Two biased qubits with XY exchange, and one mode with transverse coupling

With Pauli matrices X, Y, Z and an untruncated oscillator a, in units of a's quantum,
H = 0.1(X₁ + X₂) + 0.25(Z₁ + Z₂) − 0.25(X₁X₂ + Y₁Y₂) + a†a + 0.8(X₁ + X₂)(a + a†).
Bound the ground energy E from below, by sums of squares and by constraints on the ground state's moments.

Bounds are rounded outwards (lower ones down, upper ones up). Gaps and percentages come from the printed numbers, unless stated otherwise.

H is real and commutes with the relabelling (2 → 1, 1 → 2). A Ritz state with up to 20 quanta gives E ≤ −3.03951119, which is S ≈ 2.39 below the uncoupled level at −0.650. Dropping the square A†A with A = 0.8(X₁ + X₂) + a leaves −1.28 + 0.1(X₁ + X₂) + 0.25(Z₁ + Z₂) − 1.53X₁X₂ − 0.25Y₁Y₂, so E ≥ −3.1400, a gap of 0.042 S.

Any other squares A†A may be dropped too, if what remains acts on the qubits alone. Letting A combine a, a† and qubit operators of the same symmetry gives −3.0473, closing 92% of that gap. Further terms in A, the best pair first, with the runners-up in brackets:
Y₁Y₂a and Y₁Y₂a†: −3.0439, 96% closed (in their place, the pair with Z₁Z₂a would reach about −3.0440 and that with X₁X₂a −3.0470).
X₁X₂a and X₁X₂a†: −3.0436, 96% closed (in their place, the pair with Z₁Z₂a would reach about −3.0436 and that with (X₁Z₂a + Z₁X₂a) −3.0437).
(X₁a + X₂a) and (X₁a† + X₂a†): −3.03989, 99.6% closed (in their place, the pair with (i(Y₁Z₂a + Z₁Y₂a)) would reach about −3.03989 and that with (Z₁a + Z₂a) −3.04286).

Allowing every A that is linear in the oscillator is the same as minimizing ⟨H⟩ over moments of degree 2 with all ⟨A†A⟩ ≥ 0, and gives −3.0395187. An eigenstate also has ⟨[H, O]⟩ = 0, which that optimum violates. Of the most violated cases, these four gain most, with shares from unrounded bounds:
[H, Z₁Z₂a] = −0.8i(Y₁Z₂ + Z₁Y₂) − 0.2i(Y₁Z₂a + Z₁Y₂a) − Z₁Z₂a − 1.6i(Y₁Z₂a² + Y₁Z₂a†a + Z₁Y₂a² + Z₁Y₂a†a) has the mean −0.0012. Imposed alone, it closes 1.6% of what is left.
[H, Y₁Y₂a] = 0.8i(Y₁Z₂ + Z₁Y₂) − 0.5i(X₁Y₂a + Y₁X₂a) − Y₁Y₂a + 0.2i(Y₁Z₂a + Z₁Y₂a) + 1.6i(Y₁Z₂a² + Y₁Z₂a†a + Z₁Y₂a² + Z₁Y₂a†a) has the mean 0.0012. Imposed alone, it closes 1.5% of what is left.
[H, Z₁a] = −0.8iY₁ − 0.8Z₁X₂ − 0.2iY₁a − Z₁a − 0.5i(X₁Y₂a − Y₁X₂a) − 1.6i(Y₁a² + Y₁a†a) has the mean −2.9e-4. Imposed alone, it closes under 1% of what is left.
[H, X₁Z₂a] = −0.8Z₂ − 0.8iX₁Y₂ + 0.5iY₂a − 0.2iX₁Y₂a − X₁Z₂a + 0.5iY₁Z₂a − 1.6i(X₁Y₂a² + X₁Y₂a†a) has the mean 2.7e-4. Imposed alone, it closes under 1% of what is left.
A ground state has ⟨O†[H, O]⟩ ≥ 0 as well, since O cannot lower its energy. One case limits the fourth moment:
O = a²: ⟨1.6(X₁a†²a + X₂a†²a) + 2a†²a²⟩ ≤ 0.

In the table O runs over the products whose commutator fits the degree, and ⟨Oᵢ†[H, Oⱼ]⟩ is a positive matrix. A row keeps the bound from a subset of its constraints if that came out higher.
constraints | moments | lower bound | gap/S | time
degree 2: squares | 33 | −3.0395187 | 3.1e-6 | 10 ms
and [H, O] | 33 | −3.03951177 | 2.4e-7 | 10 ms
and O†[H, O] | 33 | −3.03951177* | 2.4e-7 | 30 ms
degree 4: squares alone | 80 | −3.0395187 | 3.1e-6 | 20 ms
and O†[H, O] for O = a² | 80 | −3.0395148 | 1.5e-6 | 30 ms
and [H, O] | 80 | −3.03951136 | 7.1e-8 | 50 ms
and O†[H, O] | 80 | −3.03951136* | 7.1e-8 | 0.2 s
*Proved, but the solver was too inaccurate to tell whether these constraints give more.
Squares of degree 4 alone gain nothing, as their quartic terms cannot cancel. The solver's residuals are bounded with the ground state's ‖aᵏψ‖ ≤ 1.6ᵏ, which follows from taking those powers for O.

With ⟨H⟩ held below the Ritz bound, the sixth row encloses these moments of the equal mixture of ground states:
moment | first row's optimum (uncertified) | proved
⟨X₁⟩ | −0.994 | [−0.9940, −0.9939]
⟨Z₁⟩ | −0.092 | [−0.0920, −0.0918]
⟨X₁X₂⟩ | 0.990 | [0.9903, 0.9904]
⟨Y₁Y₂⟩ | 0.052 | [0.0515, 0.0516]
⟨X₁a⟩ | −1.582 | [−1.5825, −1.5824]
⟨a²⟩ | 2.532 | [2.5319, 2.5320]
⟨a†a⟩ | 2.529 | [2.5295, 2.5296]